The Ising ferromagnet in a field on a three-dimensional net with coordination 2, 3, 4 and 5, from its Lee–Yang zeros

The infinite net has sites A, B, C and D in each cell (r₁,r₂,r₃). The bonds are A–B(−1,0,0), A–D, A–D(0,0,−1), A–D(0,−1,−1), B–C, C–D, C–D(0,−1,0) and their translates, where a bare letter means cell 0. Relative to all spins up, each bond of unlike spins has weight u = e^(−2βJ) = 1/2, and each down spin z = e^(−2βh) = 1/3. Bound p = lim (ln Z)/N per site.

Bounds are rounded outwards (lower ones down, upper ones up), and the table's gaps come from the printed numbers.

By Lee and Yang all zeros lie at z = e^(iθ), so p is the mean of g(x) = ½ ln(4/9 + (1/3)x) over x = 2 − 2cos θ in [0, 4], and g's derivatives alternate in sign. The cluster expansion p = Σ bₖzᵏ gives cₖ = ⟨cos kθ⟩ = −k bₖ, and then ⟨x⟩ = 2 − 2c₁, ⟨x²⟩ = 6 − 8c₁ + 2c₂, and so on.

A cell has one site of coordination 2, one site of coordination 3, one site of coordination 4 and one site of coordination 5, seven bonds, no triangles and one four-ring. Expanding the density of down spins on Weitz's tree of self-avoiding walks gives, per cell of four sites:
4b₁ = u² + u³ + u⁴ + u⁵, so c₁ = −15/128
4b₂ = u³ + (1/2)u⁴ − u⁵ + (1/2)u⁶ + 3u⁷ − (5/2)u⁸ − 3u⁹ − (1/2)u¹⁰, so c₂ = −287/4096
4b₃ = (1/3)u⁶ + 3u⁷ + 3u⁸ − (14/3)u⁹ − 6u¹⁰ − 7u¹¹ − (8/3)u¹² + 9u¹³ + 6u¹⁴ + (1/3)u¹⁵, so c₃ ≈ −0.01710
4b₄ = −(1/2)u⁶ + u⁷ + (65/4)u⁸ + u⁹ − (73/2)u¹⁰ − 10u¹¹ + (73/4)u¹² − 20u¹³ − (21/2)u¹⁴ + 59u¹⁵ + (179/4)u¹⁶ − 21u¹⁷ − (65/2)u¹⁸ − 10u¹⁹ − (1/4)u²⁰, so c₄ ≈ −0.02846
4b₅ = u⁷ + 6u⁸ + 16u⁹ − (59/5)u¹⁰ − 45u¹¹ − 20u¹² − 10u¹³ − 17u¹⁴ + (241/5)u¹⁵ + 106u¹⁶ + 109u¹⁷ + 107u¹⁸ − 120u¹⁹ − (1654/5)u²⁰ − 95u²¹ + 146u²² + 96u²³ + 15u²⁴ + (1/5)u²⁵, so c₅ ≈ −0.03206
The next cₖ are about −0.0222, −0.0201, −0.0200, −0.0177, −0.0162, −0.0154.

For k = 0, 1, …, the moments mₖ = ⟨xᵏ⟩ begin 1, 143/64, 13921/2048, 1488257/65536, then about 79.4178, 285.436. The means of (4 − x)xᵏ begin 113/64, 4383/2048, 293631/65536, then about 11.4182, 32.2352. These means, and the rules and series below, use the unrounded cₖ.

A Gauss, Radau or Lobatto rule replaces the spectrum by a few weighted nodes with the same moments up to order K, fixing none, one or both ends of x's range as nodes. The others are the roots of a polynomial that is orthogonal under the weight which vanishes at those ends. The rule integrates a Hermite interpolant of g, whose remainder has one sign, so rules with a node at 0 give lower bounds and the others upper bounds.
K = 1: Lobatto gives (113/256) g(0) + (143/256) g(4) ≈ −0.1790 + 0.1607, so p ≥ −0.019.
   Gauss gives g(143/64), so p ≤ 0.087.
K = 2: Radau gives 0.2655 g(0) + 0.7345 g(3.042) ≈ −0.1077 + 0.1386, so p ≥ 0.030.
   Radau gives 0.6333 g(1.212) + 0.3667 g(4) ≈ −0.0520 + 0.1055, so p ≤ 0.054.
K = 3: Lobatto gives 0.18584 g(0) + 0.536207 g(2.09354) + 0.27795 g(4) ≈ −0.07535 + 0.03567 + 0.07996, so p ≥ 0.0402.
   Gauss, from the roots of 3785216x² − 15772976x + 9513255, gives 0.4442 g(0.7316) + 0.55580 g(3.4354) ≈ −0.08296 + 0.12880, so p ≤ 0.0459.
K = 4: Radau, from the roots of x² − 5.0896x + 5.3200, gives 0.14009 g(0) + 0.40853 g(1.4696) + 0.45138 g(3.6200) ≈ −0.05680 − 0.01388 + 0.11317, so p ≥ 0.0424.
   Radau, from the roots of x² − 3.17402x + 1.30967, gives 0.33703 g(0.4875) + 0.44295 g(2.687) + 0.22002 g(4) ≈ −0.0841 + 0.0648 + 0.0633, so p ≤ 0.0440.

Gaps are relative to the last row's midpoint, p ≈ 0.0433, and K = 9 is skipped.
K | p ≥ | p ≤ | gap/p
5 | 0.04306 | 0.04348 | 0.97%
6 | 0.04322 | 0.04335 | 0.30%
7 | 0.043269 | 0.043303 | 0.079%
8 | 0.0432821 | 0.0432920 | 0.023%
10 | 0.04328690 | 0.04328781 | 0.0021%
11 | 0.04328724 | 0.04328752 | 0.00065%
These rules and 11 exact moments took 4 s. Up to K = 1 the lower rules don't beat the trivial p ≥ 0. The cluster expansion begins with about 0.03906 + 0.003893 + 0.0002111 + 8.783×10⁻⁵ ≈ 0.04325. Over a range of z, until the bounds grow wide, K = 8 gives:
z | p ≥ | p ≤
1/10 | 0.012075 | 0.012076
1/4 | 0.031610 | 0.031612
1/3 | 0.043282 | 0.043292
1/2 | 0.06861 | 0.06897
3/4 | 0.108 | 0.121

The magnetization is M = ⟨(8/9)/(4/9 + (1/3)x)⟩. That function's derivatives have the opposite signs, so the K = 11 rules swap sides and give 0.9039803 ≤ M ≤ 0.9039868. Using only |cₖ| ≤ 1 beyond order 11 would leave a gap of 4.5×10⁻⁷ in p, 1.6 times the one in the row K = 11.